Casimir bounds for Gd₈Cr₇ as a 15-site fragment of the simple cubic lattice

Sites 1, 3, 4, 6, 10, 12, 13, 15 are Gd³⁺ (s = 7/2); sites 2, 5, 7, 8, 9, 11, 14 are Cr³⁺ (s = 3/2). H = Σ J Sᵢ·Sⱼ over 22 bonds (model values, cm⁻¹):
J = 12 on 2–8, 5–8, 7–8, 8–9, 8–11, 8–14
J = 1 on 1–2, 1–7, 2–3, 3–9, 4–5, 4–7, 5–6, 6–9, 7–10, 7–13, 9–12, 9–15, 10–11, 11–12, 13–14, 14–15
Bound E₀, the lowest of its 2.7×10¹¹ energies, by splitting H into solvable pieces.

Bounds are rounded outwards (lower ones down, upper ones up). Gaps, the slack and its shares come from the printed numbers.

If H is a sum of pieces, E₀ is at least the sum of their lowest eigenvalues. S(A) sums the spins on the sites A, so S(A)² = Σ s(s+1) + 2Σ Sᵢ·Sⱼ. Two such spins of sizes a and b, coupled to c (written a ⊗ b → c), have S(A)·S(B) = [c(c+1) − a(a+1) − b(b+1)]/2. Images are under the 48 symmetries generated by (10 13)(11 14)(12 15), (4 10)(5 11)(6 12), (1 3)(4 6)(7 9)(10 12)(13 15) and (1 4)(2 5)(3 6).

Minimizing each bond, E₀ ≥ −16×(3/2)×(7/2 + 1) − 6×12×(3/2)×(3/2 + 1) = −378. That would need S₈·S(2,5,7,9,11,14) = −6×3.75 = −22.5, below its minimum −15.

A star is a site with some of its neighbours. A linear program shares the couplings among stars:
  11 S₈·S(2,5,7,9,11,14) ≥ −11×(3/2)×(9 + 1) = −165
  S₇·S(1,4,8,10,13) ≥ −(3/2)×(31/2 + 1) = −24.75; likewise S₉·S(3,6,8,12,15)
  S₂·S(1,3,8) ≥ −(3/2)×(17/2 + 1) = −14.25; likewise S₅·S(4,6,8), S₁₁·S(8,10,12) and S₁₄·S(8,13,15)
Pairs in several pieces get their full J: 11 + 1 = 12 on 2–8, 7–8 (and pairs equivalent by symmetry). So E₀ ≥ −165 − 2×24.75 − 4×14.25 = −271.5. Bicliques such as S(1,8)·S(2,7) gain nothing.

Any state's mean energy bounds E₀ from above. A collinear state with 2, 5, 7, 9, 11, 14 down satisfies every bond and gives −6×27 − 16×5.25 = −246. In a coupled state Sᵢ acts as gᵢS(A) (projection theorem), with g = 1 at first. Joining A to B adds the energy K times the product S(A)·S(B), where K = Σ J gᵢgⱼ over the bonds between them:
  Align S(1,3,4,6,10,12,13,15) to 28: g = 1/8.
  Align S(2,5,7,9,11,14) to 9: g = 1/6.
  S(2,5,7,9,11,14) with S₈, 9 ⊗ 3/2 → 15/2: product (63.75 − 90 − 3.75)/2 = −15, K = 6×12×(1/6) = 12, energy −180; g scales by (90 − 15)/63.75 = 20/17 and −3/17.
  S(1,3,4,6,10,12,13,15) with S(2,5,7,8,9,11,14), 28 ⊗ 15/2 → 41/2: product (440.75 − 812 − 63.75)/2 = −217.5, K = 16×1×(1/8)×(10/51) = 20/51, energy −1450/17.
So E₀ ≤ −180 − 1450/17 = −4510/17, with S = 41/2.

method | certified E₀ | relative gap to −267.19
22 bonds | ≥ −378.00 | 41%
+ 133 stars | ≥ −271.50 | 1.6%
+ 8 bicliques | ≥ −271.50 | 1.6%
+ mixtures of S(A)², S(B)², S(A)·S(B) on pairs, ≤ 6 connected sites, stars or bicliques (0.1 s) | ≥ −271.50 | 1.6%
SDP, ⟨O†O⟩ ≥ 0 for O linear in the spins (13 moments, <0.1 s) | ≥ −392.97 | 47%
SDP, O quadratic (280 moments, 0.3 s) | ≥ −267.34 | 0.056%
collinear | ≤ −246.00 | 7.9%
coupled | ≤ −265.29 | 0.71%
matrix-product state (80 multiplets kept, S = 41/2, 4 s) | ≤ −267.19 | 0

Uncertified ⟨Sᵢ·Sⱼ⟩, averaged over images, in the matrix-product state (coupled state in brackets): −5.59 (−5.33) on 1–2, −5.46 (−5.33) on 1–7, −2.49 (−2.50) on 2–8, −2.47 (−2.50) on 7–8. The last split's slack, −267.19 + 271.5 = 4.31, divides among its pieces by how far their means in that state (from unrounded correlations) exceed their minima:
piece | mean | minimum | share with images
S₂·S(1,3,8) | −13.665 | −14.25 | 54%
11 S₈·S(2,5,7,9,11,14) | −163.89 | −165 | 26%
S₇·S(1,4,8,10,13) | −24.324 | −24.75 | 20%